Pairing of 96 active spin-½ atoms in shells of an isotropic three-dimensional trap: quasi-spin bounds

The model keeps six levels at ε = 0, 1, 2, 3, 4, 5 (in model units), with room for Ω = 1, 3, 6, 10, 15, 21 time-reversed pairs. All 96 spin-½ atoms are paired (seniority 0). With p_j pairs in level j, and S₊ = Σ S_j₊ creating a pair in any state,
H = 2 p₂ + 4 p₃ + 6 p₄ + 8 p₅ + 10 p₆ − G S₊S₋, G = 0.25.
Bound the lowest energy E in this sector.

Bounds are rounded outwards (lower ones down, upper ones up), and the terms that go into them to the safe side. Gaps come from the printed numbers, unless stated otherwise.

The levels are quasi-spins 1/2, 3/2, 3, 5, 15/2, 21/2, with S_j₊S_j₋ = p_j(Ω_j − p_j + 1). The Fermi sea p = (1, 3, 6, 10, 15, 13) gives E ≤ 340 − 0.25·(1·1 + 3·1 + 6·1 + 10·1 + 15·1 + 13·9) = 302. The total quasi-spin is ≤ 28, so its Casimir gives S₊S₋ ≤ 48·9 = 432 and E ≥ 340 − 0.25·432 = 232. The state φ that attains 432 fills each level to 6/7, and has energy (6/7)·420 − 108 ≤ 252.0.

Hole pairs as bosons. The full levels have Σ 2ε_jΩ_j = 420, and S₊S₋ = S₋S₊ + 40. Since Ω_j − p_j ≥ S_j₋S_j₊/Ω_j, Cauchy–Schwarz shows that each of the 8 missing pairs takes away at most z, for any z > 10 with G Σ Ω_j/(z − 2ε_j) ≤ 1. At z = 21.92 that sum is 0.25·(1/21.92 + 3/19.92 + 6/17.92 + 10/15.92 + 15/13.92 + 21/11.92) < 1, so E ≥ 420 − 10 − 8·21.92 ≥ 234.6.

Cauchy–Schwarz. Here the hole ordering S₊S₋ = S₋S₊ + 40 does better. With weights w = 0.0132, 0.0444, 0.1007, 0.1573, 0.2632, 0.4212 of sum 1, S₋S₊ ≤ Σ S_j₋S_j₊/w_j, so H ≥ Σ f_j(p_j) − 10 with convex f_j:
f₁ = −(0.25/0.0132)(p + 1)(1 − p), increments 18.9
f₂ = 2 p − (0.25/0.0444)(p + 1)(3 − p), increments −3.6, 7.6, 18.9
f₃ = 4 p − (0.25/0.1007)(p + 1)(6 − p), increments −5.9, −1.0, 4.0, 9.0, 13.9, 18.9
f₄ = 6 p − (0.25/0.1573)(p + 1)(10 − p), increments −6.7, −3.5, −0.4, 2.8, …, 21.9
f₅ = 8 p − (0.25/0.2632)(p + 1)(15 − p), increments −4.3, −2.4, −0.5, 1.4, …, 22.2
f₆ = 10 p − (0.25/0.4212)(p + 1)(21 − p), increments −1.3, −0.1, 1.1, 2.3, …, 22.5
The 48 smallest increments end at 18.9 (next: 18.9) and give p = (0, 3, 6, 9, 13, 17), so E ≥ −18.94 + 6 + 24 + 38.1 + 77.4 + 127.26 − 10 ≥ 243.8.

Two-level pieces. Write H as a sum of five pieces, each with one step of the spectrum and a share of G, so that E is at least the sum of their minima. With q pairs above level k, a piece is tridiagonal in q, for two quasi-spins that Perron–Frobenius makes maximal.
k | piece | quasi-spins | q | lowest ≥
1 | 2 q − 0.0025 S₊S₋ | 1/2, 55/2 | 47 to 48 | 92.93
2 | 2 q − 0.02 S₊S₋ | 2, 26 | 44 to 48 | 79.79
3 | 2 q − 0.0525 S₊S₋ | 5, 23 | 38 to 46 | 55.16
4 | 2 q − 0.08 S₊S₋ | 10, 18 | 28 to 36 | 25.87
5 | 2 q − 0.095 S₊S₋ | 35/2, 21/2 | 13 to 21 | −6.34
Piece 1 has diagonal (92.94, 95.04) and off-diagonal −0.0025·(√384). Shifted by −92.93, its pivots are 0.0100, 1.9 > 0.
Piece 2 has diagonal (80, 82.68, 85.44, 88.28, 91.2) and off-diagonal −0.02·(√1440, √1932, √1692, √960). Shifted by −79.79, its pivots are 0.210, 0.147, 0.398, 6.79, 11 > 0.
Summing all five, E ≥ 247.41.

Barta. No off-diagonal element of H is positive, so E is at least the least local energy Hψ/ψ of any ψ > 0. With the amplitude Π x_j^p_j on each placement of the 48 pairs, Hψ/ψ = Σ 2ε_j p_j − G[48 + (Σ p_j/x_j)(Σ (Ω_j − p_j) x_j)]. For x = 1, 0.9068, 0.8157, 0.7245, 0.6334, 0.5424, the five lowest of the 714 fillings p and the highest are
(1, 3, 6, 2, 15, 21): 372 − 0.25·(48 + 76.8231·5.796) ≥ 248.683
(1, 3, 6, 10, 15, 13): 340 − 0.25·(48 + 73.1159·4.3392) ≥ 248.683
(0, 0, 2, 10, 15, 21): 398 − 0.25·(48 + 78.6531·6.9832) ≥ 248.687
(1, 1, 0, 10, 15, 21): 392 − 0.25·(48 + 78.304·6.7078) ≥ 248.688
(0, 2, 0, 10, 15, 21): 394 − 0.25·(48 + 78.4068·6.801) ≥ 248.688
(0, 0, 6, 10, 15, 17): 374 − 0.25·(48 + 76.1822·5.89) ≥ 249.821
So E ≥ 248.683.

The projected BCS state (S₁₊ + 0.9 S₂₊ + 0.81 S₃₊ + 0.71 S₄₊ + 0.62 S₅₊ + 0.53 S₆₊)⁴⁸|0⟩/48! has a squared norm of about 2.18×10⁻¹⁰, the t⁴⁸ coefficient of (1 + t) (1 + 0.81 t)³ (1 + 0.6561 t)⁶ (1 + 0.5041 t)¹⁰ (1 + 0.3844 t)¹⁵ (1 + 0.2809 t)²¹. It has ⟨p⟩ ≈ 0.940, 2.78, 5.47, 8.88, 12.9, 17.1 and, from unrounded values, Σ 2ε_j⟨p_j⟩ ≤ 354.3065 and ⟨S₊S₋⟩ ≥ 421.1755, so E ≤ 354.3065 − 0.25·421.1755 ≤ 249.013. Barta's least and greatest local energies Hψ/ψ for a converged ψ > 0 (714 components, 30 ms) give 249.011 ≤ E ≤ 249.012, with ⟨p⟩ ≈ 0.940, 2.78, 5.46, 8.88, 12.8, 17.1. That upper bound is a gain of 52.988 on the sea, of which this projected state misses 0.0019%.

The column G = 0.25 gives the gap from each lower bound above to 249.012, as a share of that gain. The other two use their own gains, and retuned, unrounded bounds.
method | G = 0.0625 | G = 0.25 | G = 1 | time
Casimir | 176% | 32% | 7.4% | <1 ms
bosons | 64% | 27% | 7.1% | 0.2 s
Cauchy–Schwarz | 8.1% | 9.8% | 9.9% | 0.1 s
two-level pieces | 27% | 3.0% | 0.23% | 0.2 s
Barta | 8.5% | 0.62% | 0.041% | 50 ms